Quantum free energy of a crystal with the three-sublattice triangular structure at T = 1/4

An infinite planar crystal has lattice vectors (1, 1) and (−1, 2) along two unit axes at 60°, with A of mass 1 at (0, 0), B of mass 3 at (1, 0) and C of mass 8 at (2, 0). Each pair along a unit vector n has energy ½κ(n·(u − u′))² in its in-plane displacements, with κ = 6 at distance 1 and κ = 1 at distance √3. With ħ and Boltzmann's constant 1, bound W, the excess of the quantum over the classical free energy per mode.

Bounds are rounded outwards (lower ones down, upper ones up), and the gaps between them come from the printed numbers.

W is the mean of g = T ln(sinh y/y), y = 2√x, over the eigenvalues x = ω² of D, the matrix of force constants with each row divided by the mass of its site. As a sum of T ln(1 + x/ν²) over Matsubara frequencies ν, g(x) has derivatives of alternating sign. Since (a − b)² ≤ 2a² + 2b² for each spring, x is at most twice the highest ω² of one atom with the rest clamped, so x ≤ 42.

Site A has three springs of 6 to mass 8, three springs of 6 to mass 3 and six springs of 1 to mass 1, so its own block of D has eigenvalues 21, 21 and it adds to tr D² 2×21² + 3×9/2 + 3×12 + 6×1 = 1875/2.
Site B has three springs of 6 to mass 8, three springs of 6 to mass 1 and six springs of 1 to mass 3, so its own block of D has eigenvalues 7, 7 and it adds to tr D² 2×7² + 3×3/2 + 3×12 + 6×1/9 = 835/6.
Site C has three springs of 6 to mass 3, three springs of 6 to mass 1 and six springs of 1 to mass 8, so its own block of D has eigenvalues 21/8, 21/8 and it adds to tr D² 2×(21/8)² + 3×3/2 + 3×9/2 + 6×1/64 = 255/8.

For k = 0, 1, …, the moments mₖ = ⟨xᵏ⟩ begin 1, 245/24, 26605/144, then about 3940.49, 87955.8, 1.99152×10⁶. The means of (42 − x)xᵏ begin 763/24, 35135/144, then about 3819.31, 77544.6, 1.70263×10⁶. These means, and the rules and series below, use the unrounded moments.

A Gauss, Radau or Lobatto rule replaces the spectrum by a few weighted nodes with the same moments up to order K, fixing none, one or both ends of x's range as nodes. The others are the roots of a polynomial that is orthogonal under the weight which vanishes at those ends. The rule integrates a Hermite interpolant of g, whose remainder has one sign, so rules with a node at 0 give lower bounds and the others upper bounds.
K = 1: Lobatto gives (109/144) g(0) + (35/144) g(42), so W ≥ 0.589.
   Gauss gives g(245/24), so W ≤ 0.961.
K = 2: Radau gives 0.4360 g(0) + 0.5640 g(5321/294), so W ≥ 0.800.
   Radau gives 0.9262 g(7.675) + 0.07381 g(42) ≈ 0.7260 + 0.1791, so W ≤ 0.906.
K = 3: Lobatto gives 0.3858 g(0) + 0.59162 g(15.653) + 0.02256 g(42) ≈ 0 + 0.7619 + 0.0547, so W ≥ 0.816.
   Gauss, from the roots of x² − 25.506x + 75.616, gives 0.6364 g(3.424) + 0.3636 g(22.08) ≈ 0.270 + 0.588, so W ≤ 0.858.
K = 4: Radau, from the roots of x² − 27.88695x + 118.7091, gives 0.1583 g(0) + 0.50870 g(5.2422) + 0.333040 g(22.6447) ≈ 0 + 0.30069 + 0.54710, so W ≥ 0.8477.
   Radau, from the roots of x² − 24.776x + 70.016, gives 0.6219 g(3.253) + 0.37575 g(21.523) + 0.002330 g(42) ≈ 0.2535 + 0.5972 + 0.0057, so W ≤ 0.8564.

Gaps are relative to the last row's midpoint, W ≈ 0.851, and some odd K are skipped.
K | W ≥ | W ≤ | gap/W
5 | 0.8485 | 0.8522 | 0.43%
6 | 0.8501 | 0.8518 | 0.20%
7 | 0.85047 | 0.85139 | 0.11%
8 | 0.85112 | 0.85136 | 0.028%
10 | 0.851186 | 0.851234 | 0.0056%
12 | 0.851203 | 0.851217 | 0.0016%
14 | 0.8512079 | 0.8512095 | 0.00019%
15 | 0.85120817 | 0.85120902 | 0.00010%
These rules and 18 exact moments took 0.5 s. The Wigner–Kirkwood series begins with about 1.701 − 4.106 + 22.24 − 148.9 ≈ −129.1, with growing terms. At K = 8, knowing only x ≤ 84 gives W ≤ 0.85138, and having no ceiling W ≤ 0.85139, which multiply the gap by 1.1 and 1.1.

Doubling the mass of every C changes the moments to 1, 469/48, 103693/576, 1698119299/442368, 603335081279/7077888, …, and K = 15 then gives 0.80593027 ≤ W′ ≤ 0.80593106. The reduced isotopic partition-function ratio r per C has ln r = 6(W − W′)/T, so 1.086650 ≤ ln r ≤ 1.086690, where Bigeleisen and Mayer's first-order formula gives 1.75.